Ising model on the hyperoctagon lattice, with J₁, J₂, J₃, J₄, J₄′ and h

The infinite hyperoctagon lattice has sites (1,0,−1), (0,0,0), (−1,1,0), (0,−1,1), repeated with periods (2,2,2), (2,−2,2) and (−2,2,2), with metric R² = x² + y² + z². Each site has a spin σ = ±1, and H = Σ J σᵢσⱼ − Σ h σᵢ, counting each pair once, with couplings labelled by symmetry class.

class | R² | example | pairs per site
1 | 2 | (0,0,0) to (−1,1,0) | 3/2
2 | 6 | (2,1,−1) to (0,0,0) | 3
3 | 10 | (0,0,0) to (3,1,0) | 3
4 | 12 | (0,0,0) to (−2,2,2) | 3
4′ | 12 | (0,0,0) to (2,2,2) | 1

Bound the ground-state energy per site, E₀, for (J₁, J₂, J₃, J₄, J₄′, h) = (−5, 2, −1, 1, 1, 1), (12, 4, −2, −3, 5, 50), (3, 2, 1, 1, 1, 12) and (4, 2, 1, 1, 1, 28).

With spatial averages M = ⟨σ⟩ and C = ⟨σᵢσⱼ⟩, the energy per site is E = (3/2)J₁C₁ + 3J₂C₂ + 3J₃C₃ + 3J₄C₄ + J₄′C₄′ − hM. An inequality that holds in every state of a small cluster can be averaged over all the cluster's symmetry images. That makes it a linear constraint on these moments in any configuration, periodic or not. Below, a, b, c, … are the values on a cluster's sites, in order, and brackets give the classes of their pairs. Each step adds a constraint that the last optimum violates, and minimizes E again. The steps were picked from a wider search, with the final certificate known.

For (−5, 2, −1, 1, 1, 1), E = −M − (15/2)C₁ + 6C₂ − 3C₃ + 3C₄ + C₄′. Term by term, E ≥ −43/2 at the moments (M, C₁, C₂, C₃, C₄, C₄′) = (1, 1, −1, 1, −1, −1).
On the pair a (0,0,0), b (2,2,2) [in class 4′], L₁ = ⟨(1−a)(1−b)⟩ = 1 − 2M + C₄′ ≥ 0. It was −2 at the last optimum; now linear programming gives E ≥ −41/2 at (0, 1, −1, 1, −1, −1).
On the triangle a (1,0,−1), b (0,0,0), c (−1,1,0) [ab, bc in class 1; ac in 2], ⟨(a−b+c)²⟩ = 3 − 4C₁ + 2C₂ ≥ 1, as the sum is odd, so L₂ = 1 − 2C₁ + C₂ ≥ 0. It was −2; now E ≥ −13 at (0, 0, −1, 1, −1, −1).
On (1,0,−1), (0,0,0), (3,1,0) [ab in 1; ac in 2; bc in 3], (a−b+c)² ≥ 1 gives L₃ = 1 − C₁ + C₂ − C₃ ≥ 0. It was −1; now E ≥ −10 at (0, 0, −1, 0, −1, −1).
On (0,0,0), (−1,1,0), (1,−1,2) [ab in 1; ac in 2; bc in 4], (a+b+c)² ≥ 1 gives L₄ = 1 + C₁ + C₂ + C₄ ≥ 0. It was −1; now E ≥ −19/2 at (0, 1/3, −1/3, 1/3, −1, −1).
The certificate is E + 19/2 = (1/2)L₁ + (5/2)L₂ + 3L₃ + (1/2)L₄ + (5/2)(1 + C₄) + (1/2)(1 + C₄′), in which no term is negative. From above, a search of periodic cells suggests σ = −1 only where x ≡ 0, 1 mod 4 (8-site cell). Per cell 4 of 12, 16 of 24, 8 of 24, 24 of 24 and 8 of 8 pairs are antiparallel, which matches the optimum, so E₀ = −19/2.
Relative to the ordering energy (a uniformly random configuration’s energy minus this one’s), 19/2, the gap went 126%, 116%, 37%, 5.3%, 0, and dropping one constraint reopens it to 11% (L₁), 53% (L₂), 21% (L₃) or 5.3% (L₄). For general couplings the multipliers are h/2 on L₁, (2J₂ + 4J₃ − J₁)/2 on L₂, −3J₃ on L₃, (J₁ + 4J₂ + 2J₃)/2 on L₄, (6J₄ − J₁ − 4J₂ − 2J₃)/2 on (1 + C₄) and (2J₄′ − h)/2 on (1 + C₄′). Varying h alone, the proof holds for 0 ≤ h ≤ 2.

For (12, 4, −2, −3, 5, 50), E = −50M + 18C₁ + 12C₂ − 6C₃ − 9C₄ + 5C₄′. With L₁ to L₄, E ≥ −90 at (1, −1, −1, 1, 1, 1).
On (0,0,0), (−1,1,0) [in class 1], L₅ = ⟨(1−a)(1−b)⟩ = 1 − 2M + C₁ ≥ 0. It was −2; now E ≥ −50 at (0, −1, −1, 1, 1, −1).
On (1,−1,−2), (0,0,0), (3,1,0) [ab in 2; bc in 3; ac in 4], (a+b−c)² ≥ 1 gives L₆ = 1 + C₂ − C₃ − C₄ ≥ 0. It was −2; now E ≥ −40 at (1/2, 0, −1, −1, 1, 0).
On (2,1,−1), (0,0,0) [in class 2], L₇ = ⟨(1−a)(1−b)⟩ = 1 − 2M + C₂ ≥ 0. It was −1; now E ≥ −38 at (0, −1, −1, −1, 1, −1).
On (1,0,−1), (−1,1,0), (0,−1,1) [all pairs in class 2], (a+b+c)² ≥ 1 gives L₈ = 1 + 3C₂ ≥ 0. It was −2; now E ≥ −106/3 at (1/3, −1/3, −1/3, −1/3, 1, −1/3).
On the centred triangle a (1,0,−1), b (0,0,0), c (−1,1,0), d (0,−1,1) [ab, bc, bd in 1; ac, ad, cd in 2], ⟨(a+b+c+d−1)²⟩ = 5 − 8M + 6C₁ + 6C₂ ≥ 1, so L₉ = 2 − 4M + 3C₁ + 3C₂ ≥ 0. It was −4/3; now E ≥ −34 at (1/2, 0, 0, 0, 1, 0).
On the tetrahedron a (2,2,2), b (4,0,0), c (2,−2,2), d (0,0,0) [ab, bc, cd in 4; da in 4′], one of a = b, b = c, c = d, d ≠ a must fail. Their failure rates obey 3(1 − C₄)/2 + (1 + C₄′)/2 ≥ 1, or L₁₀ = 2 − 3C₄ + C₄′ ≥ 0. It was −1; now E ≥ −33 at (1/2, 0, 0, 1/3, 2/3, 0).
The certificate is E + 33 = 4L₁ + (63/4)L₅ + 6L₆ + (15/4)L₇ + (3/4)L₉ + L₁₀. Take σ = −1 only where 3x + z ≡ 1 mod 8 (8-site cell). Per cell 6 of 12, 12 of 24, 8 of 24, 4 of 24 and 4 of 8 pairs are antiparallel, which matches the optimum, so E₀ = −33.
Relative to the ordering energy, 33, the gap went 173%, 52%, 21%, 15%, 7.1%, 3.0%, 0, and dropping one constraint reopens it to 13% (L₁), 64% (L₅), 12% (L₆), 6.5% (L₇), 3.0% (L₉) or 3.0% (L₁₀). As C₃ = 1/3 − (1/3)L₁ − (1/2)L₅ − L₆ + (1/2)L₇ + (1/6)L₉ + (1/3)L₁₀, any configuration within ε of E₀ has 1/3 − (1/6)ε ≤ C₃ ≤ 1/3 + (1/3)ε.

For (3, 2, 1, 1, 1, 12), E = −12M + (9/2)C₁ + 6C₂ + 3C₃ + 3C₄ + C₄′. With L₁ to L₁₀, E ≥ −12 at (1/2, 0, 0, −1, −1, 0).
On the tetrahedron a (1,−1,−2), b (2,2,−2), c (0,0,0), d (3,1,0) [ac, bd in 2; ab, cd in 3; ad, bc in 4], ⟨(a+b+c+d−1)²⟩ = 5 − 8M + 4C₂ + 4C₃ + 4C₄ ≥ 1, so L₁₁ = 1 − 2M + C₂ + C₃ + C₄ ≥ 0. It was −2; now E ≥ −15/2 at (0, −1, 1/3, −1, −1/3, −1).
On a (1,0,−1), b (−2,1,−1), c (0,0,0), d (−1,1,0), e (0,−1,1), f (−1,2,1) [ac, bd, cd, ce, df in 1; ad, ae, bc, bf, cf, de in 2; ab, ef in 3; af, be in 4], ⟨(a+b+c+d+e+f−1)²⟩ = 7 − 12M + 10C₁ + 12C₂ + 4C₃ + 4C₄ ≥ 1, so L₁₂ = 3 − 6M + 5C₁ + 6C₂ + 2C₃ + 2C₄ ≥ 0. It was −8/3; now E ≥ −6 at (1/2, 0, 0, −2/3, 2/3, 0).
On a (1,0,−1), b (−2,1,−1), c (0,0,0), d (0,−1,1), e (−1,2,1) [ac, cd in 1; ad, bc, be, ce in 2; ab, de in 3; ae, bd in 4], ⟨(a+b+c+d+e−2)²⟩ = 9 − 20M + 4C₁ + 8C₂ + 4C₃ + 4C₄ ≥ 1, so L₁₃ = 2 − 5M + C₁ + 2C₂ + C₃ + C₄ ≥ 0. It was −1/2; now E ≥ −35/6 at (1/3, −1/3, 1/3, −1, 1/3, −1/3).
The certificate is E + 35/6 = L₁ + (5/6)L₅ + (4/3)L₁₁ + (2/3)L₁₂ + (1/3)L₁₃. Take σ = −1 only where 3x + 2z ≡ 0, 3, 4, 7 mod 12 (24-site cell). Per cell 24 of 36, 24 of 72, 48 of 72, 48 of 72 and 16 of 24 pairs are antiparallel, and the moments are (1/3, −1/3, 1/3, −1/3, −1/3, −1/3), so E₀ = −35/6.
Relative to the ordering energy, 35/6, the gap went 106%, 29%, 2.9%, 0, and dropping one constraint reopens it to 11% (L₁), 8.8% (L₅), 14% (L₁₁), 29% (L₁₂) or 2.9% (L₁₃). The simpler choice of σ = −1 only where 2x + y ≡ 0, 1 mod 4 (8-site cell) has moments (0, −1, 1, −1, −1, −1), so the certificate's nonzero term is L₁₃ = 1, and it lies (1/3)·1 = 1/3 above the lower bound.

For (4, 2, 1, 1, 1, 28), E = −28M + 6C₁ + 6C₂ + 3C₃ + 3C₄ + C₄′. With L₁ to L₁₃, E ≥ −15 at (1, 1, 1, −1, 1, 1).
On (0,0,0), (3,1,0) [in class 3], L₁₄ = ⟨(1−a)(1−b)⟩ = 1 − 2M + C₃ ≥ 0. It was −2, but (1, 1, 1, 1, −1, 1) still reaches −15.
On (0,0,0), (−2,2,2) [in class 4], L₁₅ = ⟨(1−a)(1−b)⟩ = 1 − 2M + C₄ ≥ 0. It was −2; now E ≥ −13 at (3/5, 1/5, 1/5, 1/5, 1/5, 1/5).
On the sites of L₁₂, ⟨(a+b+c+d+e+f−3)²⟩ = 15 − 36M + 10C₁ + 12C₂ + 4C₃ + 4C₄ ≥ 1, so L₁₆ = 7 − 18M + 5C₁ + 6C₂ + 2C₃ + 2C₄ ≥ 0. It was −4/5; now E ≥ −37/3 at (2/3, 1/3, 1/3, 1/3, 1/3, 1/3).
The certificate is E + 37/3 = L₁ + (11/6)L₅ + L₇ + (4/3)L₁₄ + (4/3)L₁₅ + (5/6)L₁₆. Take σ = −1 only where 3x + 2z ≡ 0, 3 mod 12 (24-site cell). Per cell 12 of 36, 24 of 72, 24 of 72, 24 of 72 and 8 of 24 pairs are antiparallel, which matches the optimum, so E₀ = −37/3.
Relative to the ordering energy, 37/3, the gap went 22%, 22%, 5.4%, 0, and dropping one constraint reopens it to 11% (L₁), 12% (L₅), 2.7% (L₇), 22% (L₁₄), 22% (L₁₅) or 5.4% (L₁₆). For general couplings the multipliers are J₄′ on L₁, (3J₁ − 30J₂ − 30J₃ − 30J₄ − 10J₄′ + 5h)/12 on L₅, (h − 3J₁ − 6J₃ − 6J₄ − 2J₄′)/2 on L₇, (12J₃ + h − 3J₁ − 6J₂ − 6J₄ − 2J₄′)/6 on L₁₄, (12J₄ + h − 3J₁ − 6J₂ − 6J₃ − 2J₄′)/6 on L₁₅ and (3J₁ + 6J₂ + 6J₃ + 6J₄ + 2J₄′ − h)/12 on L₁₆. Varying h alone, the proof holds for 26 ≤ h ≤ 38. Below 26 the structure is beaten by σ = −1 only where 3x + 2z ≡ 0, 3, 4, 7 mod 12 (24-site cell), with moments (1/3, −1/3, 1/3, −1/3, −1/3, −1/3). Above 38 it is beaten by σ = +1 everywhere, with moments (1, 1, 1, 1, 1, 1).

The searches whose results were kept took 1 s.